The spin of four strongly repelling electrons on a seven-site cluster with 10 bonds

The seven sites have one orbital each, and the 10 bonds are 1–2–…–7, 1–5, 2–6, 2–7 and 4–7. The Hamiltonian is H = −Σ tᵢⱼhᵢⱼ + U Σ nᵢ↑nᵢ↓, where hᵢⱼ = Σσ (c†ᵢσ cⱼσ + h.c.) hops along a bond. The hopping tᵢⱼ is 0.5 on 1–5 and 3–4, and 1 on the other bonds.

This finite Hubbard model holds four electrons, and E(S) is its lowest energy with total spin S. Which spin does the ground state have at large U, and from which U on can that be proved?

Each U that suffices for the proof is rounded up, as are bounds marked ≤. Ratios come from the printed numbers.

The one-electron levels are −2.789471, −0.862225, −0.380779, −0.316818, 0.318336, 1.968514 and 2.062443. The fully polarized state fills the lowest four, for an energy of −4.3493 at any U. Let T be the hopping, P project on states with no doubly occupied site, and Q = 1 − P. At U = ∞ only PTP is left.

S | multiplets in P | in Q | lowest of T | lowest of PTP
0 | 70 | 126 | −7.3034 | −4.6400
1 | 105 | 105 | −6.8219 | −4.7354
2 | 35 | 0 | −4.3493 | −4.3493

The triplet wins at U = ∞, and since that state feels no repulsion, its energy E* ≈ −4.7354 is an upper bound at every U. For another spin, let γ be the height of PTP above E*, and κ the depth of T below E*, so that Q(H − E*)Q ≥ U − κ. With B = QTP, the Schur complement shows that this spin lies above E* once U > κ + ‖B(PTP − E*)⁻¹B†‖, and more crudely once U > κ + ‖B‖²/γ. For S = 0 the crude value is about 2.5680 + 17.75/0.0954. Keeping all of QHQ gives the exact U at which the spin passes E*. Each value is rounded up and verified (0.03 s in all), and covers every larger U. S = 2 has no states in Q, and stays above E*.

S | κ | γ | ‖B‖² | U that suffices: crude | with the resolvent | with all of QHQ
0 | 2.5680 | 0.0954 | 17.75 | 189 | 83.2 | 77.6

So the ground state is a triplet for every U ≥ 77.6. The crude test asks for 2.4 times that, and the resolvent for 1.07 times. The triplet's own energy is lower at finite U, and an upper bound found at one U holds for all smaller U. Using it in place of E* extends the proof a step at a time.

from U | E(1) ≤ | first other spin to reach it | proved down to U
77.6 | −4.8180 | 0 | 40.8
40.8 | −4.8898 | 0 | 28.6
28.6 | −4.9522 | 0 | 22.5
22.5 | −5.0068 | 0 | 18.9
18.9 | −5.0540 | 0 | 16.5
16.5 | −5.0955 | 0 | 14.8
14.8 | −5.1321 | 0 | 13.6
13.6 | −5.1626 | 0 | 12.7

Together these prove S = 1 for all U ≥ 12.7, where we stop. Uncertified values of E(S) − E*, for the spins that depend on U, are:

U | S = 0 | S = 1
2 | −1.599 | −1.435
5 | −0.960 | −0.919
10 | −0.538 | −0.554
20 | −0.252 | −0.303
50 | −0.051 | −0.127
100 | 0.021 | −0.064
200 | 0.058 | −0.032

Other electron numbers N < 7 go the same way. Near ties at U = ∞ are left undecided.

N | E* | other S | κ | γ | ‖B‖² | U with the resolvent | with all of QHQ
2 | −4.5586 (S = 0) | 1 | −0.9069 | 0.9069 | 0.00 | 0 | 0
3 | −4.7039 (S = 1/2) | 3/2 | −0.6714 | 0.6714 | 0.00 | 0 | 0
5 | −4.1010 (S = 3/2) | 1/2 | 3.5832 | 0.0392 | 18.52 | 227 | 221
5 | the same | 5/2 | −0.0700 | 0.0700 | 0.00 | 0 | 0
6 | −2.672 (S = 0, 1 or 2, within 0.01) | – | – | – | – | – | –